Rydberg blockade on an 18-site patch of the kagome lattice, at detuning Δ = 2

18 atoms sit on a triangular grid of spacing 1 (dots are empty):
 .   1   .   .   .
   .   2   .   3
 4   5   6   7   8
   9   .  10   .
11  12  13  14  15
   .  16   .  17
 .  18   .   .   .
A radius of 2.3 blockades 72 pairs. No such pair may be doubly excited. In units of half the Rabi frequency, H = −Σ σˣᵢ − Δk on the allowed configurations, where k counts excited atoms and Δ = 2. Bound the lowest energy E₀.

Bounds, including those on Hψ/ψ, ⟨k⟩ and the cliques' levels, are rounded outwards (lower ones down, upper ones up). Widths come from the printed bounds.

Keeping the blockade only inside the cliques {1,2,4,5}, {3,6,7,8,10}, {9}, {11,12,13,16,18}, {14,15,17} enlarges the space, which can only lower the energy. Each clique is then a superatom whose drive grows as √size, with lowest level −(2 + √(4 + 4×5))/2 > −3.45, −(2 + √(4 + 4×4))/2 > −3.237, −(2 + √(4 + 4×3))/2 = −3 and −(2 + √(4 + 4×1))/2 > −2.415, so E₀ ≥ −2×3.45 − 3.237 − 3 − 2.415 = −15.552.

Off-diagonal elements are ≤ 0, so E₀ ≥ min Hψ/ψ for any ψ > 0 (Barta). The N(k) configurations with k excitations leave at most F(k) atoms free to be excited. Take ψ = 0.87ᵏ. Then Hψ/ψ (last column) is lowest for an excited set that leaves the most free:
k | N | such a set | its free atoms | F | −k/0.87 − 2k − 0.87F ≥
0 | 1 | {} | {1…18} | 18 | −15.66
1 | 18 | {1} | {3,7…18} | 13 | −14.46
2 | 81 | {1,3} | {9,11…18} | 9 | −14.13
3 | 113 | {1,9,18} | {3,7,8,14,15,17} | 6 | −14.67
4 | 45 | {1,3,9,18} | {14,15,17} | 3 | −15.21
5 | 5 | {1,3,9,14,18} | {} | 0 | −15.75
So this ψ gives E₀ ≥ −15.75. From above, ψ = 2.6ᵏ weights the rows by N×6.76ᵏ ≈ 1, 122, 3702, 34,907, 93,972, 70,584. The unrounded weights give ⟨k⟩ ≥ 4.137, so E₀ ≤ −(2 + 2/2.6)⟨k⟩ ≤ −11.45.

Now let ψ be any function of k. Barta gives E₀ ≥ −15.02 if every ratio r(k) = ψ(k+1)/ψ(k) has F(k)r(k) ≤ 15.02 − 2k − k/r(k−1). Rounding each down:
  r(0) = 15.02/18 → 0.8344
  r(1) = (15.02 − 2 − 1/0.8344)/13 → 0.9093
  r(2) = (15.02 − 4 − 2/0.9093)/9 → 0.98
  r(3) = (15.02 − 6 − 3/0.98)/6 → 0.9931
  r(4) = (15.02 − 8 − 4/0.9931)/3 → 0.9974
and finally 15.02 − 10 − 5/0.9974 ≈ 0.0070 ≥ 0. This is a tridiagonal eigenproblem with squared off-diagonals (k+1)F(k) = 18, 26, 27, 24, 15. Rayleigh's upper bound replaces F(k) by its mean (k+1)N(k+1)/N(k), giving 18, 2²×81/18 ≈ 18.0, 3²×113/81 ≈ 12.6, 4²×45/113 ≈ 6.37, 5²×5/45 ≈ 2.78.

Or each excited atom brings its own factor:
atoms | neighbours | factor | true occupation ≈
1, 18 | 1: {2,4,5,6} | 1.51 | 0.83
3, 17 | 3: {2,6,7,8,10} | 1.21 | 0.52
8, 15 | 8: {3,6,7,10,14,15} | 0.87 | 0.12
4, 11 | 4: {1,2,5,6,9,11,12} | 0.45 | 0.004
2, 16 | 2: {1,3…7,9,10} | 0.57 | 0.001
7, 14 | 7: {2,3,5,6,8,10,13,14,15} | 0.87 | 0.12
9 | 9: {2,4,5,6,10,11,12,13,16} | 1.5 | 0.81
5, 12 | 5: {1,2,4,6,7,9…13} | 0.45 | 0.003
6, 13 | 6: {1…5,7,8,9,10,12,13,14} | 0.22 | 0.0002
10 | 10: {2,3,5…9,12…17} | 0.2 | 0.0003
Of the 263 configurations, none is worse than the first of these three:
  none excited, all free: −2×1.51 − 2×0.57 − 2×1.21 − 4×0.45 − 2×0.22 − 4×0.87 − 1.5 − 0.2 ≥ −14.000
  {1,3,9,15,18} excited, none free: −10 − 2/1.51 − 1/1.21 − 1/1.5 − 1/0.87 ≥ −13.968
  {1,3,9,14,18} excited, none free: −10 − 2/1.51 − 1/1.21 − 1/1.5 − 1/0.87 ≥ −13.968
So E₀ ≥ −14.000, against −15.75 with one factor.

Barta's and Rayleigh's bounds, each optimized separately, with parameters counted after symmetry and widths relative to the 2.9149 that driving provably gains below −10:
  ψ(k), from the two tridiagonal eigenvalues (5 parameters): [−15.0183, −11.6304], 116%
  a factor per excited atom (10 parameters): [−13.9708, −12.8628], 38%
  × a function of k (14 parameters): [−13.5682, −12.8664], 24%
  × a factor per free atom (23 parameters, 0.1 s): [−13.0274, −12.9089], 4.1%
  × pair factors at distance 2 in the blockade graph (55 parameters, 0.2 s): [−12.9216, −12.9148], 0.23%
  eigenvector (all 263 configurations): [−12.9150, −12.9149]

Elsewhere ψ(k) gives [−3.63, −3.25] at Δ = −4, [−8.82, −6.69] at Δ = 0 and [−100.75, −100.13] at Δ = 20. For large Δ the ends approach −5Δ − 15/Δ and −5Δ − 2.78/Δ.